Twelve spin-polarized electrons on Haldane's sphere at 2l = 17 with Coulomb repulsion in the n = 1 level

N = 12 spin-polarized electrons share the 18 orbitals of one Landau level on a sphere, a finite shell with l = 17/2. That is the value 2l = (5/3) N − 3 of the Read–Rezayi ν = 3/5 state. With n_m the number of pairs of angular momentum 2l − m (m odd), and Haldane's pseudopotentials V_m as coefficients,
H = 0.4861 n₁ + 0.3859 n₃ + 0.293 n₅ + 0.2527 n₇ + 0.2298 n₉ + 0.2156 n₁₁ + 0.2067 n₁₃ + 0.2016 n₁₅ + 0.1995 n₁₇.
These are the rounded values for 1/r (in units of e²/εℓ) in the n = 1 Landau level, with r the chord in magnetic lengths ℓ and radius √(15/2). There is no neutralizing background. Bound the ground-state energy E.

Bounds are rounded outwards (lower ones down, upper ones up), and the certificate's constant down. Gaps come from the printed numbers.

The 9 numbers n_m ≥ 0 sum to 66. Spread evenly over the pair states they give 21.414, the mean energy of all 18,564 states. The occupations 111000011111111100 of the L_z orbitals give E ≤ 21.020. An unrestricted determinant (0.1 s) gives E ≤ 20.962. The best vector in 676 occupation states (70 ms) gives E ≤ 20.866. Gaps to the best upper bound are given as shares of the 0.548 gained below that mean.

Minimizing ⟨H⟩ over mean n_m, under conditions that every state obeys, bounds E from below. The rank-k density multipole has the square G_k = 12 + 2 Σ R_k(m) n_m ≥ 0, where the 6j symbol in R_k(m) = 18(−1)^m{17/2 17/2 17−m; 17/2 17/2 k} makes it a polynomial in x = (17 − m)(18 − m)/161.5 − 1: R₁ = x, R₂ = (969 x² + 6 x − 323)/640. The six holes form h_m = n_m − (1/3) w_m ≥ 0 pairs in a channel of w_m states, so n₁ ≥ 11, n₃ ≥ 29/3, n₅ ≥ 25/3 and so on.
With G₁ alone, the minimum 18.807 has n₅ ≈ 52.83 and n₇ = 303/23, where R₁ ≈ −0.034, −0.319 and G₁ = 0. Dually, with rounded multipliers, every V_m ≥ 0.2978 + 0.1415 R₁, and Σ R_k n_m ≥ −6, so E ≥ 66·0.2978 − 6·0.1415 ≥ 18.805.
With G₁ and G₂ alone, the minimum 20.416 has n₁ ≈ 11.67, n₅ ≈ 41.77 and n₁₇ ≈ 12.56, where R₂ ≈ 0.211, −0.503, 1.000 and G₁ = G₂ = 0. Dually, again with rounded multipliers, every V_m ≥ 0.3338 + 0.2018 R₁ + 0.0675 R₂, so E ≥ 66·0.3338 − 6·0.2693 ≥ 20.415.
With G₁, …, G₃ alone, the minimum 20.521 has n₁ ≈ 13.34, n₅ ≈ 35.30, n₇ = 187/81 and n₁₃ ≈ 15.05, where R₃ ≈ −0.211, 0.036, 0.398, −0.358 and G₁ = G₂ = G₃ = 0.
With G₁, …, G₆ alone, the minimum 20.664 has n₁ ≈ 11.88, n₃ ≈ 6.23, n₅ ≈ 27.83, n₉ ≈ 6.72, n₁₁ ≈ 7.69 and n₁₇ ≈ 5.64, where R₆ ≈ −0.362, 0.259, −0.335, 0.310, −0.222, 1.000 and G₁ = G₂ = G₃ = G₅ = G₆ = 0.
Each row gives the bound, and the multipole that its minimum violates most, both from unrounded n_m.
conditions | E ≥ | gap | worst multipole | time
G_k, k ≤ 1 | 18.807 | 376% | G₂ = −50 | <1 ms
G_k, k ≤ 2 | 20.416 | 82% | G₁₁ = −42 | <1 ms
G_k, k ≤ 3 | 20.521 | 63% | G₆ = −32 | <1 ms
G_k, k ≤ 4 | 20.521 | 63% | G₆ = −32 | <1 ms
G_k, k ≤ 5 | 20.521 | 63% | G₆ = −32 | <1 ms
G_k, k ≤ 6 | 20.664 | 37% | G₁₁ = −19 | 1 ms
G_k, k ≤ 8 | 20.709 | 29% | G₁₀ = −6.3 | 2 ms
G_k, k ≤ 10 | 20.712 | 28% | G₁₁ = −11 | 2 ms
G_k, k ≤ 12 | 20.741 | 23% | all ≥ 0 | 2 ms
all G_k, holes | 20.763 | 19% | all ≥ 0 | 4 ms
Onsager's choice, subtracting the potential's own multipole expansion, gives 19.944 (gap 168%).

A rounded certificate for the full linear program subtracts
0.0993 G₁ + 0.0312 G₂ + 0.0051 G₁₁ + 0.0044 G₁₂ + 0.0136 h₃ + 0.0048 h₉ + 0.0067 h₁₁ + 0.0026 h₁₃
from H, leaving the constant −1.48450 and pair energies ≥ 0.33702. So E ≥ 66·0.33702 − 1.48450 ≥ 20.758. The best trial state's excess of 0.108 over that sits, by unrounded values, in G₂ (35%), h₃ (33%), G₁₁ (11%), G₁₂ (9%) and h₉ (3%), with the other 9% in smaller terms. The unrounded certificate, which isn't printed, proves the stronger 20.763.

For cubic O, O†O + OO† has no three-body part, so it constrains the n_m too. Its positivity for O = a†a†a† (T1: 21 blocks up to 3×3, 30 ms) leaves the bound as it is. Adding O = a†a†a (T2: 25 blocks up to 9×9, 80 ms) gives 20.835 (gap 5.7%). In all, 20.835 ≤ E ≤ 20.866, with the lower bound from the run with T2, whose own certificate isn't printed.

The mean n_m at each optimum, and the structure factor from all the unrounded n_m (uncertified):
m | x | spread evenly | linear program | + T1, T2 | best trial
1 | 0.68 | 14.24 | 11.71 | 12.42 | 11.48
3 | 0.30 | 12.51 | 9.67 | 10.20 | 12.22
5 | −0.03 | 10.78 | 18.15 | 14.34 | 14.13
7 | −0.32 | 9.06 | 8.84 | 9.82 | 9.48
9 | −0.55 | 7.33 | 5.67 | 7.41 | 6.36
11 | −0.74 | 5.61 | 4.33 | 5.50 | 4.75
13 | −0.88 | 3.88 | 3.00 | 3.77 | 3.89
15 | −0.96 | 2.16 | 3.40 | 2.11 | 2.95
17 | −1.00 | 0.43 | 1.23 | 0.43 | 0.74
G_k/12 for k = 1, …, 12, linear program: 0, 0, 0.28, 1.44, 0.03, 0.18, 0.27, 1.04, 0.66, 0.36, 0, 0.
+ T1, T2: 0.00, 0.06, 0.66, 0.71, 0.30, 0.19, 0.44, 0.66, 0.60, 0.39, 0.23, 0.19.
Best trial: 0.00, 0.10, 0.28, 1.02, 0.34, 0.40, 0.43, 0.57, 0.46, 0.32, 0.20, 0.18.

Adding ⟨H⟩ ≤ 20.866 and extremizing each quantity proves that every ground state has 11.00 ≤ ⟨n₁⟩ ≤ 13.21, 9.66 ≤ ⟨n₃⟩ ≤ 13.41, 3.78 ≤ ⟨G₄⟩ ≤ 14.33 and G₁ ≤ 0.313. As L(L + 1) = 80.75 G₁, its angular momentum is L ≤ 4, out of a possible 36.